Kambe's coupling scheme for a Heisenberg magnet on a graph of six sites and 14 bonds

Site i has spin sᵢ and spin vector Sᵢ (ħ = 1). Find the lowest eigenvalue E₀, and the fields h at which the magnetization jumps when −hΣᵢ Sᵢᶻ is added, for
  (a) H = 3S₁·S₃ + S₁·S₄ + S₁·S₅ + S₁·S₆ + 3S₂·S₃ + S₂·S₄ + S₂·S₅ + S₂·S₆ + S₃·S₄ + S₃·S₅ + S₃·S₆ + 3S₄·S₅ + 3S₄·S₆ + 2S₅·S₆, with all spins 1/2
  (b) H = S₁·S₃ + S₁·S₄ + S₁·S₅ + S₁·S₆ + S₂·S₃ + S₂·S₄ + S₂·S₅ + S₂·S₆ + S₃·S₄ + S₃·S₅ + S₃·S₆ + 6S₄·S₅ + 6S₄·S₆ − 2S₅·S₆, with all spins 1/2
  (c) H = −S₁·S₃ + S₁·S₄ + S₁·S₅ + S₁·S₆ − S₂·S₃ + S₂·S₄ + S₂·S₅ + S₂·S₆ + S₃·S₄ + S₃·S₅ + S₃·S₆ + 2S₄·S₅ + 2S₄·S₆ + 2S₅·S₆, with all spins 1
  (d) H = S₁·S₃ + 3S₁·S₄ + 3S₁·S₅ + 3S₁·S₆ + S₂·S₃ + 3S₂·S₄ + 3S₂·S₅ + 3S₂·S₆ + 3S₃·S₄ + 3S₃·S₅ + 3S₃·S₆ + S₄·S₅ + S₄·S₆ + 6S₅·S₆, with all spins 1

(a) Let A = S₁ + S₂, B = A + S₃, C = S₅ + S₆, D = S₄ + C, S = B + D. Then
  H = 3A·S₃ + 2S₅·S₆ + 3S₄·C + B·D = −(3/2)A² + B² − (1/2)C² + D² + (1/2)S² − 15/4.
These squares commute, a group of spin p has the square p(p + 1), and only the triangle rule ties their spins. For each spin of each group, keep the least sum of the terms within it, with the spins of its two parts that reach it:
  For A, spin 0 gives 0; 1 gives −3
  For B, spin 1/2 from (1, 1/2) gives −3 + 3/4 = −9/4; 3/2 from (1, 1/2) gives −3 + 15/4 = 3/4
  For C, spin 0 gives 0; 1 gives −1
  For D, spin 1/2 from (1/2, 1) gives −1 + 3/4 = −1/4; 3/2 from (1/2, 1) gives −1 + 15/4 = 11/4
  For S, spin 0 from (1/2, 1/2) gives −9/4 − 1/4 = −5/2; 1 from (1/2, 1/2) gives −9/4 − 1/4 + 1 = −3/2; 2 from (1/2, 3/2) gives −9/4 + 11/4 + 3 = 7/2; 3 from (3/2, 3/2) gives 3/4 + 11/4 + 6 = 19/2

So E₀ = −5/2 − 15/4 = −25/4, at total spin 0. Every square is at its own optimum. The slopes of the lower convex hull of the last line are the fields: the magnetization jumps to 1 at h = 1, to 2 at h = 5 and to 3 at h = 6.

(b) With the same groups,
  H = A·S₃ − 2S₅·S₆ + 6S₄·C + B·D = −(1/2)A² − 4C² + (5/2)D² + (1/2)S² − 9/8.
The least partial sums are
  For A, spin 0 gives 0; 1 gives −1
  For B, spin 1/2 from (1, 1/2) gives −1; 3/2 from (1, 1/2) gives −1
  For C, spin 0 gives 0; 1 gives −8
  For D, spin 1/2 from (1/2, 1) gives −8 + 15/8 = −49/8; 3/2 from (1/2, 1) gives −8 + 75/8 = 11/8
  For S, spin 0 from (1/2, 1/2) gives −1 − 49/8 = −57/8; 1 from (1/2, 1/2) gives −1 − 49/8 + 1 = −49/8; 2 from (3/2, 1/2) gives −1 − 49/8 + 3 = −33/8; 3 from (3/2, 3/2) gives −1 + 11/8 + 6 = 51/8

So E₀ = −57/8 − 9/8 = −33/4, at total spin 0. Every square is at its own optimum. The magnetization jumps to 1 at h = 1, to 2 at h = 2 and to 3 at h = 21/2.

(c) With the same groups,
  H = −A·S₃ + 2S₅·S₆ + 2S₄·C + B·D = (1/2)A² − B² + (1/2)D² + (1/2)S² − 5.
The least partial sums are
  For A, spin 0 gives 0; 1 gives 1; 2 gives 3
  For B, spin 0 from (1, 1) gives 1; 1 from (0, 1) gives −2; 2 from (1, 1) gives 1 − 6 = −5; 3 from (2, 1) gives 3 − 12 = −9
  For C, spin 0 gives 0; 1 gives 0; 2 gives 0
  For D, spin 0 from (1, 1) gives 0; 1 from (1, 0) gives 1; 2 from (1, 1) gives 3; 3 from (1, 2) gives 6
  For S, spin 0 from (3, 3) gives −9 + 6 = −3; 1 from (3, 2) gives −9 + 3 + 1 = −5; 2 from (3, 1) gives −9 + 1 + 3 = −5; 3 from (3, 0) gives −9 + 6 = −3; 4 from (3, 1) gives −9 + 1 + 10 = 2; 5 from (3, 2) gives −9 + 3 + 15 = 9; 6 from (3, 3) gives −9 + 6 + 21 = 18

So E₀ = −5 − 5 = −10, at total spin 1 or 2. Minimizing each square separately would give −17, 70% too low. The magnetization jumps to 3 at h = 2, to 4 at h = 5, to 5 at h = 7 and to 6 at h = 9.

(d) With the same groups,
  H = A·S₃ + 6S₅·S₆ + S₄·C + 3B·D = −(1/2)A² − B² + (5/2)C² − D² + (3/2)S² − 14.
The least partial sums are
  For A, spin 0 gives 0; 1 gives −1; 2 gives −3
  For B, spin 0 from (1, 1) gives −1; 1 from (2, 1) gives −3 − 2 = −5; 2 from (2, 1) gives −3 − 6 = −9; 3 from (2, 1) gives −3 − 12 = −15
  For C, spin 0 gives 0; 1 gives 5; 2 gives 15
  For D, spin 0 from (1, 1) gives 5; 1 from (1, 0) gives −2; 2 from (1, 1) gives 5 − 6 = −1; 3 from (1, 2) gives 15 − 12 = 3
  For S, spin 0 from (3, 3) gives −15 + 3 = −12; 1 from (3, 2) gives −15 − 1 + 3 = −13; 2 from (3, 1) gives −15 − 2 + 9 = −8; 3 from (3, 1) gives −15 − 2 + 18 = 1; 4 from (3, 1) gives −15 − 2 + 30 = 13; 5 from (3, 2) gives −15 − 1 + 45 = 29; 6 from (3, 3) gives −15 + 3 + 63 = 51

So E₀ = −13 − 14 = −27, at total spin 1. Minimizing each square separately would give −41, 52% too low. The magnetization jumps to 2 at h = 5, to 3 at h = 9, to 4 at h = 12, to 5 at h = 16 and to 6 at h = 22.